An electron in a layer with a Coulomb-like wall potential and an electric field: local-energy bounds

In effective atomic units, H = −½ d²/dz² − 0.5/z + 0.005z − 0.25/(10 − z) acts in the 1D continuum region 0 < z < 10, with ψ = 0 on both walls. The electric force is 0.005, towards the left wall. Bound E, the second level, from both sides.

Bounds are rounded outwards (lower ones down, upper ones up). Gaps come from the printed numbers.

Put z = 10x and write ψ = f(x). On 0 < x < 1,
  Hf = [−(x − x²)f″ − (10 − 5x − 10x² + 10x³)f]/(200x − 200x²).
The boundary conditions are f(0) = 0 and f(1) = 0. Any such f with one simple node and a bounded local energy e = Hf/f is the second eigenfunction of H − e, with eigenvalue 0, so E lies between the extremes of e. The node is put at x = 4/11. For e to stay finite, f needs f″(0) = −10f′(0), f″(1) = 5f′(1) and f″(4/11) = 0.

Degree 6 allows:
  f = x(1 − x)(4 − 11x)(12016 − 15020x + 8741x² − 935x³) = 48064x − 240320x² + 392440x³ − 300075x⁴ + 110176x⁵ − 10285x⁶,
  f′ = 48064 − 480640x + 1177320x² − 1200300x³ + 550880x⁴ − 61710x⁵,
  f″ = −480640 + 2354640x − 3600900x² + 2203520x³ − 308550x⁴,
  (200x − 200x²)·Hf = −191760x² + 1310180x³ − 3725310x⁴ + 6237535x⁵ − 6579970x⁶ + 4051085x⁷ − 1204610x⁸ + 102850x⁹,
  e = (−9588 + 19966x − 29105x² + 17482x³ − 1870x⁴)/(480640 − 600800x + 349640x² − 37400x³).
Expand both polynomials in x^j(1 − x)^(4 − j):
j | numerator | denominator | ratio
0 | −9588 | 480640 | −0.0199
1 | −18386 | 1321760 | −0.0139
2 | −26735 | 1431080 | −0.0187
3 | −19182 | 782040 | −0.0245
4 | −3115 | 192080 | −0.0162
The denominators are positive, so f has no other zero and e is a weighted mean of the ratios. Rows 3 and 1, rounded outwards, prove −0.0246 ≤ E ≤ −0.0139. Subdivision sharpens that to −0.0200 ≤ E ≤ −0.0162, with e least at x = 0.

Degree 8 does better:
  f = x(1 − x)(4 − 11x)(1472 − 1840x + 980x² + 209x³ − 376x⁴ + 143x⁵) = 5888x − 29440x² + 47712x³ − 34104x⁴ + 6141x⁵ + 8511x⁶ − 6281x⁷ + 1573x⁸,
  f′ = 5888 − 58880x + 143136x² − 136416x³ + 30705x⁴ + 51066x⁵ − 43967x⁶ + 12584x⁷,
  f″ = −58880 + 286272x − 409248x² + 122820x³ + 255330x⁴ − 263802x⁵ + 88088x⁶,
  (200x − 200x²)·Hf = −21312x² + 130080x³ − 305748x⁴ + 407080x⁵ − 353433x⁶ + 155925x⁷ + 64653x⁸ − 140055x⁹ + 78540x¹⁰ − 15730x¹¹,
  e = (−5328 + 7212x − 7548x² + 4387x³ + 1375x⁴ − 3760x⁵ + 1430x⁶)/(294400 − 368000x + 196000x² + 41800x³ − 75200x⁴ + 28600x⁵).
Expand both polynomials in x^j(1 − x)^(6 − j):
j | numerator | denominator | ratio
0 | −5328 | 294400 | −0.01810
1 | −24756 | 1398400 | −0.01770
2 | −51408 | 2772000 | −0.01855
3 | −60245 | 3033800 | −0.01986
4 | −38552 | 1962200 | −0.01965
5 | −13949 | 714000 | −0.01954
6 | −2232 | 117600 | −0.01898
Rows 3 and 1 prove −0.01986 ≤ E ≤ −0.01770. Subdivision sharpens that to −0.01948 ≤ E ≤ −0.01801, with e least near x = 0.73.

The next level is Δ ≈ 0.216 higher. Polynomials that share a numerical solution's node, near x = 0.3645, are fitted to flatten e about its energy. Checked exactly, they give:
degree | lower | upper | gap/Δ | seconds
8 | −0.01927 | −0.01898 | 0.0013 | 0.01
10 | −0.0190962 | −0.0190893 | 3.2e-5 | 0.02
12 | −0.01909291 | −0.01909278 | 6.0e-7 | 0.03

At E ≈ −0.01909 the eigenfunction's series begins x − 5x² + 8.14x³ − 5.87x⁴ + 0.955x⁵, and f/5888 begins x − 5x² + 8.10x³ − 5.79x⁴ + 1.04x⁵. The printed f of degree 8 has ⟨z⟩ ≈ 5.865, against 5.860 for the eigenfunction (both uncertified). Its bounds are 0.0068 Δ apart, while its mean energy is only 3.7e-6 Δ below E (from unrounded values). With the node held at 4/11, the fit of degree 12 gives only −0.0195 ≤ E ≤ −0.0179, a gap of 0.0074 Δ.

Local-energy bounds on the first levels:
level | lower | upper
1 | −0.14819 | −0.14818
2 | −0.01910 | −0.01909
3 | 0.19707 | 0.19708